Free energy of the Ising antiferromagnet in a field on a two-dimensional net with coordination 5 and 7

The infinite net has sites A and B in each cell (x,y). The bonds are A–A(0,1), A–B, A–B(1,0), A–B(0,−1), A–B(0,1), A–B(1,−1) and their translates, where a bare letter means cell 0. Each site has a spin + or −, and δᵢⱼ is 1 for equal spins and 0 otherwise, while uᵢ is 1 for + and 0 for −. The Boltzmann weight has a factor (3/4)^δᵢⱼ for each bond and 5^uᵢ for each site. Up to a shift of the energy's zero, that is H = −ΣJσᵢσⱼ − hΣσᵢ with βJ = −0.144 and βh = 0.805. Z sums these weights on a box of N sites with free boundaries. Bound p = lim (ln Z)/N, which is −βf per site.

Bounds are rounded outwards (lower ones down, upper ones up). Gaps and percentages come from the printed numbers.

Give the states +, − independent probabilities (2/3, 1/3) on A; (3/4, 1/4) on B. By Gibbs–Bogoliubov, p is at least any state's entropy plus its mean log weight, here 0.5994 + (125/72) ln(3/4) + (17/24) ln 5, so p ≥ 1.2399.

Order the sites by y, then x, then letter, and write the weight as a product of one factor W per site, which depends on that site and on a few earlier ones, its shield. Summing over the last site turns its W into a number R(shield), and so on backwards, so each site multiplies Z by between min R and max R. Moving a positive factor from some sites in one W to their translates in another leaves p unchanged, and can make R more even. Each site is numbered 0, and its shield 1, 2, … is the first k of its list.
A: B(1,−1), B(0,−1), A(0,−1), A(−1,0), A(1,−1), B(−1,0), B(2,−1), A(2,−1), A(−2,0), B(3,−1)
B: A, A(−1,0), A(0,−1), B(−1,0), A(1,−1), B(2,−1), B(1,−1), A(−2,0), B(−2,0), A(2,−1)

With nothing moved, only the sites that interact with site 0 matter.
A: W = (3/4)^(δ₀₁ + δ₀₂ + δ₀₃) · 5^u₀, so R(+++) = 135/64 + 1 = 199/64, R(++−) = R(+−+) = R(−++) = 45/16 + 3/4 = 57/16, R(+−−) = R(−+−) = R(−−+) = 15/4 + 9/16 = 69/16, R(−−−) = 5 + 27/64 = 347/64.
B: W = (3/4)^(δ₀₁ + δ₀₂ + δ₀₃) · 5^u₀, so R(+++) = 135/64 + 1 = 199/64, R(++−) = R(+−+) = R(−++) = 45/16 + 3/4 = 57/16, R(+−−) = R(−+−) = R(−−+) = 15/4 + 9/16 = 69/16, R(−−−) = 5 + 27/64 = 347/64.
Hence 199/64 × 199/64 ≤ e^(2p) ≤ 347/64 × 347/64, and 1.134 ≤ p ≤ 1.691.

At k = 3, move factors from 3 of A to 0 of A; 1 of A to 0 of B; 2 of A to 0 of B; 1 of B to 0 of A; 2 of B to 0 of A and 3 of B to 0 of A.
A: W = (3/4)^(δ₀₁ + δ₀₂ + δ₀₃) · 5^u₀ · (15/17)^(u₀ − u₁ − u₂ − u₃) · (11/13)^(3u₀), so R(+++) = 1.641 + 1.456 = 3.097, R(++−) = R(+−+) = R(−++) = 1.931 + 0.963 = 2.894, R(+−−) = R(−+−) = R(−−+) = 2.2718 + 0.6375 ≈ 2.909, R(−−−) = 2.673 + 0.422 = 3.095.
B: W = (3/4)^(δ₀₁ + δ₀₂ + δ₀₃) · 5^u₀ · (15/17)^(2u₀) · (13/11)^(u₁ + u₂ + u₃), so R(+++) = 2.7108 + 1.6506 ≈ 4.361, R(++−) = R(+−+) = R(−++) = 3.058 + 1.048 = 4.106, R(+−−) = R(−+−) = R(−−+) = 3.450 + 0.665 = 4.115, R(−−−) = 3.893 + 0.422 = 4.315.
Hence, rounding outwards, 2.894 × 4.105 ≤ e^(2p) ≤ 3.098 × 4.362, and 1.237 ≤ p ≤ 1.302.

Next, arbitrary moved factors are optimized for each side separately, the lower one by a local search. The upper bound is then the Markov entropy decomposition, which replaces the entropy per site by that of a site given its shield. Gaps are relative to Δ = p − 1.0663, the gain over uniformly random states, which is 0.193 at the midpoint of the best bounds.
k | shield states | p ≥ | p ≤ | gap/Δ | time
3 | 16 | 1.250 | 1.270 | 10% | 0.1 s
4 | 32 | 1.2553 | 1.2644 | 4.7% | 0.1 s
5 | 64 | 1.2574 | 1.2598 | 1.2% | 0.1 s
6 | 128 | 1.25834 | 1.25932 | 0.51% | 0.1 s
7 | 256 | 1.25875 | 1.25904 | 0.15% | 0.2 s
8 | 512 | 1.25881 | 1.25896 | 0.078% | 0.4 s
9 | 1,024 | 1.258836 | 1.258904 | 0.035% | 2 s
10 | 2,048 | 1.258856 | 1.258889 | 0.017% | 4 s

Adding A(1,−1) for A and A(1,−1) for B at k = 5 divides the gap by 3.8, while adding A(2,−1) for A and A(−2,0) for B at k = 8 removes 48% of it. The Bethe approximation, 1.2609, lies 1.0% of Δ above the best upper bound. At k = 8, the upper bound is 1.691 with nothing moved, 1.2973 with one-site factors, 1.25945 with pairs and 1.25896 with triples, as with all factors.

The local distribution that attains the k = 10 upper bound has, uncertified, ⟨δᵢⱼ⟩ = 0.531 and ⟨uᵢ⟩ = 0.702, against 0.579 and 0.708 in the product state. With the weight 5^(uᵢ) changed to w^(uᵢ), the bounds on p are these.
w | product state ≥ | k = 8 ≥ | k = 8 ≤
2 | 0.641 | 0.66658 | 0.66695
3 | 0.892 | 0.91591 | 0.91617
4 | 1.084 | 1.10515 | 1.10535
5 | 1.239 | 1.25881 | 1.25896
6 | 1.371 | 1.38869 | 1.38881
8 | 1.586 | 1.601342 | 1.601413
15 | 2.087 | 2.096969 | 2.096991